CH₃ torsion in dichloro(methyl)germane: the A–E splitting

The CH₃ group of dichloro(methyl)germane (SMILES [CH3][GeH]([Cl])[Cl]) turns about its C–Ge bond. In cm⁻¹, on 2π-periodic functions,

H = −5.25 d²/dφ² + V, V = 415(1 − cos 3φ)/2 + (1 − cos 6φ)/2.

V was fitted to MP2/def2-TZVP energies along a relaxed scan, and F = 5.25 comes from the reduced moment of inertia; the rounded numbers define H.

H mixes the waves exp(imφ) only within a class of m modulo 3. Let E_A and E_E be the lowest levels for m ≡ 0 and m ≡ 1, and bound δ = E_E − E_A. All claims are about this model, not about experiment.

Bounds, including derived ones, are rounded outwards (lower ones down, upper ones up). Widths, ratios and the difference of two Ritz values come from the printed numbers.

With c = cos 3φ, V = 208.5 − 207.5c − c² ≥ 0. The positive function exp(bc) has local energy Hψ/ψ = V + 47.25(bc − b²(1 − c²)). At b = 1.36 that is 121.1064 − 143.24c + 86.3936c², least at c = 0.829, so by Barta's inequality both levels are at least 61.73.

In plane waves the diagonal is 5.25m² + 208, and m is coupled to m ± 3 by −103.75 and to m ± 6 by −0.25. For E_E keep the 5 waves m = −5, −2, 1, 4, 7, whose diagonal entries are 339.25, 229, 213.25, 292, 465.25. The lowest eigenvector of this block is about (0.226, 0.588, 0.681, 0.361, 0.095), and gives E_E ≤ 68.66.

Since V ≥ 0 and E_E ≤ 68.7, on the omitted waves H − E_E is at least the diagonal matrix 5.25m² − 68.7, which is 267.3 at m = −8, 456.3 at m = 10, 566.55 at m = −11 and 818.55 at m = 13, and larger beyond. Eliminating them (a Schur complement) therefore takes at most Σₘ H_am H_mb/(5.25m² − 68.7) from the block, as a matrix in a and b. The corners lose 103.75²/267.3 + 0.25²/566.55 = 40.270 at m = −5 and 103.75²/456.3 + 0.25²/818.55 = 23.590 at m = 7; the off-diagonal entries beside them lose 0.0970 and 0.0568, and the diagonal loses 0.000234 at m = −2 and 0.000137 at m = 4. With 65.98 subtracted from its diagonal, the lowered block has the positive pivots 233.0, 116.7, 54.86, 28.98, 0.40. So E_E ≥ 65.98.

Keeping more waves of least |m| in each class gives:

waves | E_A | E_E | δ | width/final δ | time
1 | ≤ 208.0 | ≤ 213.3 | no bound | – | 1 ms
3 | [31, 83] | [−56, 86] | [−139, 55] | 26000 | 7 ms
5 | [66.59, 68.13] | [65.98, 68.66] | [−2.2, 2.1] | 570 | 20 ms
7 | [67.166, 67.195] | [67.163, 67.226] | [−0.032, 0.060] | 12 | 30 ms
9 | [67.17279, 67.17305] | [67.18020, 67.18090] | [0.00715, 0.00811] | 0.13 | 50 ms
11 | [67.1728341, 67.1728353] | [67.1803255, 67.1803294] | [0.0074902, 0.0074953] | 0.00068 | 60 ms
13 | [67.172834231, 67.172834235] | [67.180325996, 67.180326008] | [0.007491761, 0.007491777] | 2.1×10⁻⁶ | 90 ms

With 1 wave the omitted floor, 47.25 at |m| = 3, is not above the rounded upper bound 208, so E_A has no Schur bound. Barta's bound misses E_A by 5.4, or 720 times δ, and the Schur bound overtakes it with 5 waves. The two levels' brackets separate with 9 waves. The difference of two Ritz values is no bound: with 7 waves it is 0.031. For dichloro(methyl)germane the splitting is 224.59 to 224.60 MHz, 0.00143 of the free rotor's value 5.25 cm⁻¹.

Changing one thing at a time:

change | waves | E_A | δ | lower end/0.007491761
CD₃ (F = 2.66) | 17 | [48.491, 48.492] | [5.298×10⁻⁵, 5.299×10⁻⁵] | 0.00707
CT₃ (F = 1.8) | 19 | [40.126, 40.127] | [1.331×10⁻⁶, 1.332×10⁻⁶] | 0.000178
cos 6φ term dropped | 13 | [66.913, 66.914] | [0.00756282, 0.00756284] | 1.01
coefficient 415 lowered to 350 | 11 | [61.450, 61.451] | [0.01721, 0.01722] | 2.30
coefficient 415 raised to 480 | 13 | [72.457, 72.458] | [0.003437, 0.003438] | 0.459

Without the term in cos 6φ H is Mathieu's operator with q = 415/47.25 ≈ 8.78307. The deep-well formula 283.5·√(2/π)·q^(3/4)·exp(−4√q) gives 0.008201, which is 1.08 times the certified 0.00756282.

Gaps and ratios use the printed bounds unless stated. Intermediate decimals and uncertified values are each rounded from full precision. The final splitting is the row with 13 waves.